Frustrating spins 2 on a triangular prism

All 6 sites have spin s = 2. H = Σ J Sᵢ·Sⱼ over 9 bonds:
J = 4 on 1–3, 4–6
J = 1 on 1–4, 2–3, 3–6, 4–5
J = x on 1–2, 2–5, 5–6
As x rises from 0, bound the first point x* at which the ground state's total spin changes.

Bounds are rounded outwards (lower ones down, upper ones up), and the intercepts and slopes of the states' lines are rounded up. Percentages come from the printed bounds.

Write H = A + xB. For x ≤ 0, Lieb–Mattis applies to the sublattices {1,2,5,6} and {3,4}, of spins 4×2 = 8 and 2×2 = 4, so S = 4. Let E be the lowest energy with S = 4, and F that of the other 12 sectors. Certified diagonalization (<0.1 s) gives, at x = 0:
S | multiplets | energy ≥ | slope ⟨B⟩ ≤
0 | 65 | −53.700 | −3.946
1 | 180 | −54.639 | −1.789
2 | 260 | −55.815 | 1.466
3 | 295 | −57.044 | 5.732
4 | 285 | −58.279 | 11.015
5 | 240 | −52.341 | 10.221
6 | 180 | −44.714 | 9.676
7 | 120 | −35.031 | 9.538
The 5 sectors left out have energy ≥ −23.117.

Split B into solvable pieces, with S(…) summing spins:
  0.5 S₂·S(1,5) ≥ −0.5×2×(4 + 1) = −5; likewise S₅·S(2,6)
  0.5 S₁·S₂ ≥ −0.5×2×(2 + 1) = −3; likewise S₅·S₆
Pairs in several pieces get their full J: 2×0.5 = 1 on 1–2, 2–5 (and pairs equivalent by symmetry). So B ≥ −2×5 − 2×3 = −16. By Weyl, F ≥ −57.044 − 16x while E's state at x = 0 gives E ≤ −58.278 + 11.015x, so x* ≥ 1.234/27.015 ≥ 0.0456.

E and F are concave, so they lie above their chords and below their states' lines ⟨A⟩ + x⟨B⟩. The spin holds while one of E's lines is under F's chords, and has changed once one of F's lines is under E's chords. A coarse scan first finds the spin changed at x = 0.5, so start there.
x = 0.5: E ≥ −52.926 with line −58.051 + 10.253x, and F ≥ −56.115 (S = 0) with line −53.324 − 5.579x.
  −58.278 + 11.015x minus F's chord is −1.234 at 0 and 3.3445 at 0.5, so x* ≥ 0.5×1.234/4.5785 ≥ 0.13.
  S = 3's line from x = 0, −57.043 + 5.732x, minus E's chord is 1.236 at 0 and −1.251 at 0.5, so x* ≤ 0.5×1.236/2.487 ≤ 0.25.
x = 0.2: E ≥ −56.096 with line −58.256 + 10.809x, and F ≥ −55.938 (S = 3) with line −57.002 + 5.323x.
  [0, 0.2] is safe: at worst, at 0.2, −56.094 < −55.938.
  −58.256 + 10.809x minus F's chord is −0.1562 at 0.2 and 3.2635 at 0.5, so x* ≥ 0.2 + 0.3×0.1562/3.4197 ≥ 0.213.
  −57.002 + 5.323x minus E's chord is 0.1586 at 0.2 and −1.4145 at 0.5, so x* ≤ 0.2 + 0.3×0.1586/1.5731 ≤ 0.231.
x = 0.24: E ≥ −55.6639 with line −58.2453 + 10.7561x, and F ≥ −55.7268 (S = 3) with line −56.9842 + 5.2397x.
  −58.2453 + 10.7561x minus F's chord is −0.15608 at 0.2 and 0.062964 at 0.24, so x* ≥ 0.2 + 0.04×0.15608/0.219044 ≥ 0.2285.
  −56.9842 + 5.2397x minus E's chord is 0.15974 at 0.2 and −0.062772 at 0.24, so x* ≤ 0.2 + 0.04×0.15974/0.222512 ≤ 0.2288.

So 0.2285 ≤ x* ≤ 0.2288. The width is 0.13% of the lower end, and Weyl's bound reached 20% of that end. To first order in x, S = 3 would cross at (−57.044 + 58.279)/(11.015 − 5.732) ≈ 0.234. Classical spins start to cant near 0.272. Further diagonalization finds a ground state with S = 3 at x = 0.23; S = 0 at x = 0.5, 1 and 1.5; S = 1 at x = 2 and 3; S = 2 at x = 5 and 10.